Band bottom of a body-centred orthorhombic array of antidots with space group Ibca

A particle in the infinite continuum has H = −∇²/(4π²) + V. The cell is spanned by perpendicular vectors of lengths 1, 1.25 and 1.5, with the extra translation (1/2, 1/2, 1/2). With centres in fractional coordinates, V = 6 in balls of radius 0.16 centred at (0.1, 0.1, 0.1), (0.1, 0.4, 0.6), (0.1, 0.6, 0.9), (0.1, 0.9, 0.4), (0.4, 0.1, 0.9), (0.4, 0.4, 0.4), (0.4, 0.6, 0.1) and (0.4, 0.9, 0.6); and V = 0 elsewhere. Bound its least energy E₀.

Bounds are rounded outwards (lower ones down, upper ones up), and each term in a sum's upper bound is rounded up. Percentage widths come from the printed numbers.

The balls fill f = 16×(4π/3)×0.16³/1.875 ≈ 0.146409 of the cell. So ⟨V⟩ ≈ 0.87845, its variance is σ² ≈ 4.49904, and 0 ≤ E₀ ≤ 0.879. Wave vectors are listed in the reciprocal basis, so exp(2πi G·r) is periodic for integers G = (h, j, l) with h + j + l even, and |G|² = h² + 0.64j² + (4/9)l². The ground state is periodic, and every wave but the constant has kinetic energy t = |G|² ≥ 244/225. Temple's bound is ⟨V⟩ − σ²/(244/225 − ⟨V⟩) ≥ −21.0, no better than min V. Capping all those t at 244/225 lowers H to 244/225 + V minus 244/225 times the projector on the constant. So E is a lower bound if 244/225 + V − E is positive, with harmonic mean at least 244/225. At E = 0.137 that mean is 1/(0.146409/(244/225 + 5.863) + 0.853591/(244/225 − 0.137)) ≈ 1.0846.

The Fourier coefficients are V(G) = V f F S, where F = 3(sin x − x cos x)/x³ at x = 2π|G| × radius, and S is the mean of exp(−2πi G·r) over the centres. Let w sum |V(G)|² over a set of equivalent G, so that by Parseval the w total σ². Among the first shells, it vanishes for (0, 1, 1), (1, 0, 1) and (1, 1, 0). Off the constant, H ≥ t, so by the Schur complement any E below 244/225 with Σ w/(t − E) ≤ ⟨V⟩ − E is a lower bound. Try E = −0.2, with F and w calculated from unrounded values:

G | count | t | x | F | S | w | w/(t + 0.2) ≤
(0, 0, 2) | 2 | 16/9 | 1.34 | 0.831 | 0.309 | 0.102 | 0.0516
(0, 2, 0) | 2 | 2.56 | 1.61 | 0.764 | 0.309 | 0.0860 | 0.0312
(1, 1, 2) | 8 | 769/225 | 1.86 | 0.695 | −0.452 | 0.6092 | 0.1684
(2, 0, 0) | 2 | 4 | 2.01 | 0.650 | 0.309 | 0.0623 | 0.0149
(1, 2, 1) | 8 | 901/225 | 2.01 | 0.650 | −0.452 | 0.5328 | 0.1268

The remaining 3.107, or 69% of σ², has t ≥ 976/225 and adds at most 0.6847. The total, 1.0776, is under ⟨V⟩ − E ≥ 1.0784, so E₀ ≥ −0.2, which is worse than 0.137, and even than min V.

Now keep all waves below t = Λ, and write [g] for a function's matrix in them. Schur's bound subtracts ([V²] − [V]²)/(Λ − E) from [V]. Capping the kinetic energy at Λ replaces [V] by [1/(Λ + V − E)]⁻¹ − Λ + E, since a positive g is at least [1/g]⁻¹. Either way, E is a lower bound if t plus that matrix has no eigenvalue below E.

waves | Λ | Ritz (upper) | Schur | capped | width/(⟨V⟩ − E₀) | time
1 | 1.08 | 0.88 | −1.15 | 0.13 | 188% | 5 ms
15 | 2.56 | 0.82 | −0.55 | 0.26 | 140% | 6 ms
55 | 52/9 | 0.54 | 0.29 | 0.39 | 38% | 12 ms
143 | 11.4 | 0.489 | 0.429 | 0.444 | 11% | 39 ms
387 | 21.9 | 0.486 | 0.456 | 0.461 | 6.3% | 0.3 s
981 | 40.3 | 0.4788 | 0.4695 | 0.4702 | 2.2% | 2.8 s

So 0.4702 ≤ E₀ ≤ 0.4788. The table's percentages take ⟨V⟩ − E₀ as 0.39965. From 143 waves on, the width falls about as Λ^−1.3. The Ritz state has kinetic energy 0.22, and 4.3% of its weight in the balls, which fill 15%.

Second-order perturbation theory has Σw/t ≈ 0.0574 + 0.0336 + 0.1782 + 0.0156 + 0.1331, plus at most 0.7163. Its energy, in [−0.256, 0.461], is provably too low.

At other strengths:

V scaled by | ⟨V⟩ | capped, one wave | E₀ from 387 waves
−1 | −0.878 | −5.103 | [−2.127, −2.032]
0.25 | 0.220 | 0.095 | [0.1808, 0.1834]
1 | 0.878 | 0.137 | [0.461, 0.486]
4 | 3.514 | 0.152 | [0.74, 0.87]